Whole electrons as constraints: gallane (GaH₃) as the Ga–H1 bond stretches, (6e, 7o)

The model geometry is planar D3h, with these bond lengths in Å: each Ga–H 1.57. From there Ga–H1 is set to r = 1.57, 3.1, 3.9 and 5 Å, the pieces moving rigidly. At each point H is the Coulomb Hamiltonian of 6 electrons in the 7 active orbitals of a ¹A₁ CASSCF/def2-SVP solution, with 14 inner orbitals (7 a₁, 1 a₂, 3 b₁, 3 b₂) kept full. This finite model is defined by its integrals in double precision, and its lower bounds say nothing about the continuum.

The active orbitals are rotated to diagonalize their Löwdin population on one side of the bond, A (Ga, H2 and H3), assigned to A if that exceeds ½, and made natural within each side. At 5 Å, A has orbitals 1, 2, 3, 4, 5 and 6 of these (C2v labels):
1 (a₁): σ(Ga–H2, Ga–H3); Ga 4s 50%, H2/H3 1s 46%
2 (b₂): σ(Ga–H2, Ga–H3); H2/H3 1s 60%, Ga 4p 39%
3 (a₁): on Ga; Ga 4p 65%, Ga 4s 26%
4 (a₁): σ*(Ga–H2, Ga–H3); H2/H3 1s 43%, Ga 4p 29%
5 (b₂): σ*(Ga–H2, Ga–H3); Ga 4p 56%, H2/H3 1s 39%
6 (b₁): Ga 4pπ
7 (a₁): H1 1s

E(r) is H's lowest singlet eigenvalue, in millihartree (mEh) from −1924.759 hartree, and the stretching energy is E(5 Å) − E(1.57 Å). Do the density-matrix lower bounds share out fractions of an electron, and what does it buy to forbid that?

Energy bounds are rounded outwards (lower ones down, upper ones up). The gaps and percentages that follow come from the printed numbers.

⟨H⟩ is linear in the one- and two-electron density matrices (the moments), so its minimum under conditions that every state obeys is a lower bound, here certified in interval arithmetic. The minimizing moments are called the optimum. With annihilators a, occupations n = a†a and their total N, ⟨B†B⟩ ≥ 0 for any linear combination B of monomials aa (D), a†a† (Q) or a†a (G). For aaa (T1) or a†aa (T2), the three-electron terms cancel in ⟨B†B + BB†⟩ ≥ 0. The moments are spin-invariant, and obey the sum rules ⟨X(N − 6)⟩ = ⟨XS_z⟩ = 0 for X = 1 or a†a.

A count K, meaning a sum of occupations with integer coefficients, has integer eigenvalues, so ⟨(K − j)(K − j − 1)⟩ ≥ 0 for every whole j. This cut is linear in the moments. It says that if ⟨K⟩ has the fractional part f, then K's variance is at least f(1 − f), where G only asks for 0.

Full CI gives a numerically exact trial state Ψ, and a stretching energy of 117.39 mEh. Each lower bound below is followed by its gap to the trial energy, as a share of that. N_A counts the active electrons on A, and is listed by its mean and variance (rounded and uncertified).
r | E ≤ | N_A in Ψ | E ≥ by DQG | its N_A | E ≥ by DQG+T1+T2 | its N_A
1.57 Å | −0.006 | 4.997, 0.396 | −4.72 (4.0%) | 4.999, 0.393 | −0.046 (0.034%) | 4.997, 0.396
3.1 Å | 98.382 | 4.945, 0.121 | 91.17 (6.1%) | 4.947, 0.119 | 98.269 (0.096%) | 4.945, 0.121
3.9 Å | 114.370 | 4.990, 0.024 | 106.93 (6.3%) | 4.990, 0.025 | 114.246 (0.11%) | 4.990, 0.024
5 Å | 117.384 | 4.999, 0.002 | 110.04 (6.3%) | 4.999, 0.002 | 117.259 (0.11%) | 4.999, 0.002
At 5 Å neither optimum clearly breaks the cut for N_A, but other counts can still be too sharp.

At 5 Å, Ψ has the leading weights |2210001⟩ 0.968, |1111101⟩ 0.0063, |2012001⟩ 0.0046, |1200021⟩ 0.0030 (digits are occupations), and the mean occupations 1.98, 1.97, 1.00, 0.03, 0.02, 0.01, 1.00. The DQG optimum has 1.97, 1.97, 0.98, 0.03, 0.02, 0.03, 1.00. A search over coefficients 0 and ±1 now adds, at first one at a time, cuts that are violated by over 0.001 (n with no arrow counts both spins). Each line describes the optimum under the cuts above it, only the first few are shown, and a sum marked ≈ was taken before rounding. From DQG, each line's cut is the best of up to six tried.

From DQG, where E ≥ 110.04:
K = n₆↑ + n₇↑ − n₆↓ has the mean 0.5004 and the variance 0.2454, below 0.5004×0.4996 = 0.2500 (in Ψ, 0.5003 and 0.2500). Imposing ⟨K(K − 1)⟩ ≥ 0 gives E ≥ 110.22, with 2.5% of the gap closed.
K = n₁↑ + n₃↑ − n₁↓ has the mean 0.4929 and the variance 0.2477, below 0.4929×0.5071 = 0.2499 (in Ψ, 0.4992 and 0.2625). Imposing ⟨K(K − 1)⟩ ≥ 0 gives E ≥ 110.24, with 2.7% of the gap closed so far.
K = n₁↑ + n₂↑ + n₆↑ + n₇↑ − n₁↓ − n₂↓ − n₆↓ has the mean 0.5004 and the variance 0.2476, below 0.5004×0.4996 = 0.2500 (in Ψ, 0.5003 and 0.2509). Imposing ⟨K(K − 1)⟩ ≥ 0 gives E ≥ 110.27, with 3.1% of the gap closed so far.

At 3.1 Å, the orbitals are 1 [σ(Ga–H2, Ga–H3), a₁], 2 [σ(Ga–H2, Ga–H3), b₂], 3 [on Ga, a₁], 4 [σ*(Ga–H2, Ga–H3), a₁], 5 [σ*(Ga–H2, Ga–H3), b₂], 6 [Ga 4pπ, b₁] and 7 [H1 1s, a₁], with the first 6 on A. Ψ has the leading weights |2210001⟩ 0.851, |2200002⟩ 0.086, |2220000⟩ 0.033, |1111101⟩ 0.0060, and the mean occupations 1.98, 1.97, 0.95, 0.03, 0.02, 0.01, 1.05. The DQG optimum has 1.97, 1.96, 0.94, 0.03, 0.02, 0.02, 1.05.

From DQG, where E ≥ 91.17:
K = n₆↑ + n₇↑ − n₆↓ has the mean 0.5263 and the variance 0.2445, below 0.5263×0.4737 = 0.2493 (in Ψ, 0.5273 and 0.2493). Imposing ⟨K(K − 1)⟩ ≥ 0 gives E ≥ 91.36, with 2.6% of the gap closed.
K = n₁↑ + n₂↑ + n₆↑ + n₇↑ − n₁↓ − n₂↓ − n₆↓ has the mean 0.5265 and the variance 0.2462, below 0.5265×0.4735 = 0.2493 (in Ψ, 0.5273 and 0.2502). Imposing ⟨K(K − 1)⟩ ≥ 0 gives E ≥ 91.40, with 3.2% of the gap closed so far.

The lower bounds after up to 11 such cuts each, with the share of each gap that the cut for N_A alone closes, and that all of them close (– if the search found none violated by over 0.001 at the start, or there was no gap):
r | DQG and cuts | N_A alone | all cuts | DQG+T1+T2 and cuts | N_A alone | all cuts
1.57 Å | −4.72 (4.0%) | – | – | −0.046 (0.034%) | – | –
3.1 Å | 91.40 (5.9%) | – | 3.2% | 98.269 (0.096%) | – | –
3.9 Å | 107.20 (6.1%) | – | 3.6% | 114.246 (0.11%) | – | –
5 Å | 110.28 (6.1%) | – | 3.3% | 117.259 (0.11%) | – | –

At 5 Å, DQG with cuts (2.4 s, the whole search included) is still looser than DQG+T1+T2 without (1.0 s). In this orbital space the stretching energy is at least 110.04 − (−0.006) = 110.046 mEh by DQG, and at least 117.259 − (−0.006) = 117.265 by DQG+T1+T2.